An infinite buckled honeycomb sheet of PbGe, with a cell of 8.1 bohr and model ions

The sheet has two axes of 8.1 bohr at 120°, and each cell holds Pb at (1/3, 2/3, 0.75) and Ge at (2/3, 1/3, −0.75), given as two fractions of those axes and a height z in bohr. The atoms are clamped model ions, with Z = 4, r_c = 1.15 for Pb, and Z = 4, r_c = 0.95 for Ge. They repel as point charges, and attract an electron by −Z[erf(2r/r_c + 2) + erf(2r/r_c − 2)]/2r. Electrons, N = 8 per cell, move in all of three-dimensional space with kinetic energy p²/2 and repulsion 1/r (atomic units). Bound the ground-state energy per cell, e, in the limit of large periodic supercells. Then do the same for a second geometry (checkerboard sheet), with N = 8. That sheet has two perpendicular axes of 7.2 bohr, and each cell holds Pb at (0, 0, 0) and Ge at (1/2, 1/2, 0), given as two fractions of those axes and a height z in bohr.

Bounds are rounded outwards (lower ones down, upper ones up). Gaps, percentages and bounds on energy differences come from the printed numbers.

From below. Replace the repulsion by erf(r/s)/r with s = 2, which is smaller and has a positive Fourier transform. Its energy then lies above its tangent at any reference charge (Onsager). Neutralize each ion by Gaussian clouds ∝ exp(−r²/w²), with the charges Pb 4 (w = 2.4); Ge 4 (w = 1.9). The electrons become independent, and a cloud of charge q adds q erf(r/√(w² + s²))/r to its ion's potential, which makes it short-ranged:

r | 0.6 | 1 | 2 | 4 | 6
Pb | 0.84 | −0.027 | −0.69 | −0.070 | −0.0044
Ge | 0.62 | −0.67 | −0.61 | −0.040 | −0.0014

The constants per cell are −N/(s√π) = −2.257 for the electrons' self-energy, −4.986 for the clouds', and 0.589 from the leftover repulsions Σqq′ erfc(d/√(w² + w′² + s²))/d between sites at distance d. They come from these pairs, at unrounded d:

pair | d | number per cell | energy
Pb–Ge | 4.911 | 3 | 0.562
Pb–Pb | 8.100 | 3 | 0.022
Ge–Ge | 8.100 | 3 | 0.004
Pb–Ge | 9.473 | 3 | 0.001
others | – | – | 1×10⁻⁵

Neumann walls can only lower the levels, so cut space at a centred slab of thickness 14. Outside it the potential exceeds −0.0031, so nothing there lies below the Fermi level, −0.103. Each screened ion's potential is negative from the walls on, so adding its mirror images lowers the potential inside and makes it periodic. Those bands are certified with 1871 cosine and plane waves, where a Schur complement for the others costs 0.0010, and on 100 k-points, where concavity in k costs 0.011. With both allowances they sum to at least −2.203, and the occupied ones, with all but the farthest waves' part of that complement, are:

band | near k = 0 | sampled range | electrons | energy
1 | −0.494 | −0.494 to −0.439 | 2 | −0.922
2 | −0.208 | −0.346 to −0.208 | 2 | −0.612
3 | −0.146 | −0.231 to −0.146 | 2 | −0.384
4 | −0.146 | −0.163 to −0.103 | 1.98 | −0.272
5 | −0.104 | −0.104 to −0.033 | 0.02 | −0.002
The energies total −2.192. Concavity, the farthest waves and rounding take off another 0.011.

From above. Take Bloch orbitals that vanish on the walls (1750 waves, periodic parts frozen around each of 25 k-points). Confining the electric field to the slab can only raise its energy (Thomson), which bounds the electrostatics by an Ewald sum over mirror images, whose cores only repel. The freezing damps exchange at separation r by no more than a factor 1 − (r/19)², and what lies beyond is negative and dropped.

trial state | kinetic | ions and Hartree ≤ | exchange ≤ | e ≤ | time
unpolarized | 2.383 | −7.627 | −1.795 | −7.03 | 9 s

The lower bound depends on the clouds as follows, each with its own s. The sums list the three constants in the order above, and gaps are relative to the trial state's exchange energy.

clouds | s | constants + bands | e ≥ | gap to −7.03, over 1.795 | time
points (w = 0) | 2.7 | −1.672 − 6.687 + 0.099 − 1.458 | −9.72 | 150% | 18 s
Pb 4 (w = 2.4); Ge 4 (w = 1.9) | 2 | −2.257 − 4.986 + 0.589 − 2.203 | −8.86 | 102% | 19 s

At fixed clouds, s trades two losses, measured here in the best trial state: the dropped repulsion erfc(r/s)/r, mirror images included, and the energy of the density's fluctuations about its mean.

s | dropped repulsion | fluctuations | constants + bands | e ≥
0.9 | 0.160 | 3.36 | −5.015 − 5.756 + 0.295 − 0.466 | −10.95
1.4 | 0.394 | 1.72 | −3.224 − 5.438 + 0.394 − 0.972 | −9.24
2 | 0.816 | 0.933 | −2.257 − 4.986 + 0.589 − 2.203 | −8.86
2.5 | 1.27 | 0.621 | −1.805 − 4.601 + 0.824 − 3.484 | −9.07
3 | 1.81 | 0.440 | −1.505 − 4.234 + 1.131 − 4.906 | −9.52

The walls can also be moved in. The spreads are the electrons' uncertified rms z.

slab | potential outside ≥ | e ≥ (Neumann) | spread | e ≤ (Dirichlet) | spread
9 | −0.11 | −8.93 | 1.69 | −6.93 | 1.56
12 | −0.014 | −8.87 | 1.65 | −7.02 | 1.69
14 | −0.0031 | −8.86 | 1.64 | −7.03 | 1.72

So −8.86 ≤ e ≤ −7.03, a gap of 0.229 per electron. Per cell it is 102% of the trial exchange energy and 26% of the upper bound's size. Narrowing the slab to 9 costs 0.07 below and 0.10 above. At s = 2 the two losses make up 44.6% and 51.0% of the gap, and the band sum's allowances 0.7%, which leaves 3.7% for the rest.

The second sheet. With s = 1.9 and the clouds Pb 2.2 (w = 2.4) + 1.8 (w = 2.3); Ge 2.3 (w = 1.9) + 1.7 (w = 2), the pair terms include 0.569 from 4 Pb–Ge at 5.091, 0.035 from 2 Pb–Pb at 7.200 and 0.010 from 2 Ge–Ge at 7.200. In a slab of 12, the floor outside is −0.0047 and the bands fill to −0.0824:

band | parity | near k = 0 | sampled range | electrons | energy
1 | even in z | −0.488 | −0.488 to −0.390 | 2 | −0.883
2 | even in z | −0.171 | −0.347 to −0.171 | 2 | −0.579
3 | even in z | −0.141 | −0.254 to −0.082 | 1.92 | −0.325
4 | even in z | −0.098 | −0.228 to 0.007 | 0.72 | −0.105
5 | odd in z | −0.157 | −0.157 to −0.034 | 1.36 | −0.163
The energies total −2.055. Concavity, the farthest waves and rounding take off another 0.016.

trial state | kinetic | ions and Hartree ≤ | exchange ≤ | e ≤ | time
unpolarized | 2.414 | −7.623 | −1.774 | −6.98 | 4 s

clouds | s | constants + bands | e ≥ | gap to −6.98, over 1.774 | time
points (w = 0) | 2.7 | −1.672 − 6.687 + 0.098 − 1.516 | −9.78 | 158% | 1 s
Pb 4 (w = 2.4); Ge 4 (w = 1.9) | 1.9 | −2.376 − 5.064 + 0.623 − 2.073 | −8.89 | 108% | 1 s
Pb 2.2 (w = 2.4) + 1.8 (w = 2.3); Ge 2.3 (w = 1.9) + 1.7 (w = 2) | 1.9 | −2.376 − 5.057 + 0.615 − 2.071 | −8.89 | 108% | 1 s

s | dropped repulsion | fluctuations | constants + bands | e ≥
0.85 | 0.145 | 3.66 | −5.310 − 5.766 + 0.307 − 0.457 | −11.23
1.3 | 0.351 | 1.95 | −3.472 − 5.495 + 0.402 − 0.882 | −9.45
1.9 | 0.781 | 1.04 | −2.376 − 5.057 + 0.615 − 2.071 | −8.89
2.4 | 1.27 | 0.692 | −1.881 − 4.674 + 0.886 − 3.410 | −9.08
2.8 | 1.73 | 0.523 | −1.612 − 4.376 + 1.166 − 4.624 | −9.45

slab | potential outside ≥ | e ≥ (Neumann) | spread | e ≤ (Dirichlet) | spread
7 | −0.20 | −9.19 | some at the floor | −6.70 | 1.27
10 | −0.024 | −8.91 | 1.54 | −6.95 | 1.50
12 | −0.0047 | −8.89 | 1.52 | −6.98 | 1.56

So −8.89 ≤ e ≤ −6.98, a gap of 0.239 per electron. Per formula unit, the second energy minus the first lies between −1.86 and 1.88, though the upper bounds alone differ by 0.05.